Three strictly correlated electrons in a dot of 10 squares

In the continuous plane, the density ρ is constant on unit squares, listed with their lowest corners: A (1,0) 0.55, B (1,1) 0.4, C (2,1) 0.2, D (0,2) 0.55, E (1,2) 0.3, F (2,2) 0.15, G (0,3) 0.4, H (1,3) 0.2, J (2,3) 0.1, K (1,4) 0.15. Pairs at distance d repel with w = 1/√(d² + 1). V is the least mean repulsion of any plan, a joint distribution of the 3 positions with density ρ.

Bounds on V are rounded outwards (lower ones down, upper ones up), and the constant κ is rounded up. Gaps come from the printed numbers.

With ∫rρ = (4, 6.8) and ∫r²ρ = 26.50, the mean d² of a pair is at most (26.50 − 62.24/3) ≈ 5.75, which would need a fixed centre of mass. As w is falling and convex in d², V ≥ 1.154.

A plan on cell centres becomes a continuous one, with the same distances, when all particles slide together across their cells. This one gives V ≤ 1.345:
probability | cells | d² | repulsion, rounded
0.15 | ADF | 5, 5, 4 | 0.408 + 0.408 + 0.447 = 1.263
0.1 | ADH | 5, 9, 2 | 0.408 + 0.316 + 0.577 = 1.301
0.25 | AEG | 4, 10, 2 | 0.447 + 0.302 + 0.577 = 1.326
0.05 | AEK | 4, 16, 4 | 0.447 + 0.243 + 0.447 = 1.137
0.15 | BCG | 1, 5, 8 | 0.707 + 0.408 + 0.333 = 1.448
0.05 | BDH | 2, 4, 2 | 0.577 + 0.447 + 0.577 = 1.601
0.1 | BDJ | 2, 5, 5 | 0.577 + 0.408 + 0.408 = 1.393
0.1 | BDK | 2, 9, 5 | 0.577 + 0.316 + 0.408 = 1.301
0.05 | CDH | 5, 5, 2 | 0.408 + 0.408 + 0.577 = 1.393

For a lower bound, take any plan and round each coordinate up or down at random, independently and without bias, to a mesh of spacing h. That adds a variance of h²/6 on average, so if w″ ≤ κ the repulsion rises by at most κh²/6 for each pair and axis, or κh² in all. Here w″ peaks at d² = 1.5, and κ = 0.203 suffices. Whatever the plan, each cell's weight goes equally to its corners, giving node occupations m. So for any potential u on the nodes, the rounded plan costs at least the mesh bound, Σmu + min(repulsion − Σu), minimized over all their configurations. For h = 1, with an optimal u rounded:
y = 0, x = 1, 2: m = 0.1375, 0.1375; u = 0.051, 0.068
y = 1, x = 1, 2, 3: m = 0.2375, 0.2875, 0.05; u = 0.339, 0.303, 0.096
y = 2, x = 0, 1, 2, 3: m = 0.1375, 0.3125, 0.2625, 0.0875; u = 0.339, 0.597, 0.498, 0.173
y = 3, x = 0, 1, 2, 3: m = 0.2375, 0.3625, 0.1875, 0.0625; u = 0.364, 0.56, 0.368, 0.137
y = 4, x = 0, 1, 2, 3: m = 0.1, 0.1875, 0.1125, 0.025; u = 0.161, 0.234, 0.198, 0.032
y = 5, x = 1, 2: m = 0.0375, 0.0375; u = 0.021, 0
Rounded down, Σmu is 1.0186 and the minimum is 0.1917, with particles at (1, 1), (3, 2) and (1, 3).

Finer meshes, with upper bounds from sliding plans across cells of side h (the best of which stands for V in gap/V), give
h | nodes | mesh bound | κh², rounded up | V ≥ | V ≤ | gap/V | time
1 | 19 | 1.210 | 0.203 | 1.007 | 1.345 | 27% | 0.01 s
1/2 | 57 | 1.246 | 0.051 | 1.195 | 1.284 | 7.0% | 0.03 s
1/3 | 115 | 1.254 | 0.023 | 1.231 | 1.271 | 3.2% | 0.1 s
1/4 | 193 | 1.2583 | 0.0127 | 1.2456 | 1.2670 | 1.7% | 0.6 s
1/6 | 409 | 1.2606 | 0.0057 | 1.2549 | 1.2645 | 0.76% | 6 s

Averages over the finest plan (uncertified):
one electron in | the others' centre | nearest neighbour
A, around (1.5, 0.5) | (1.2, 2.9) | 2.0
B, around (1.5, 1.5) | (1.4, 2.9) | 1.7
C, around (2.5, 1.5) | (0.9, 2.7) | 1.9
D, around (0.5, 2.5) | (1.8, 2.3) | 1.7
E, around (1.5, 2.5) | (1.0, 2.0) | 1.8
F, around (2.5, 2.5) | (0.9, 1.9) | 1.9
G, around (0.5, 3.5) | (1.7, 1.5) | 1.8
H, around (1.5, 3.5) | (1.3, 1.5) | 1.7
J, around (2.5, 3.5) | (1.0, 2.0) | 2.2
K, around (1.5, 4.5) | (1.3, 1.9) | 2.2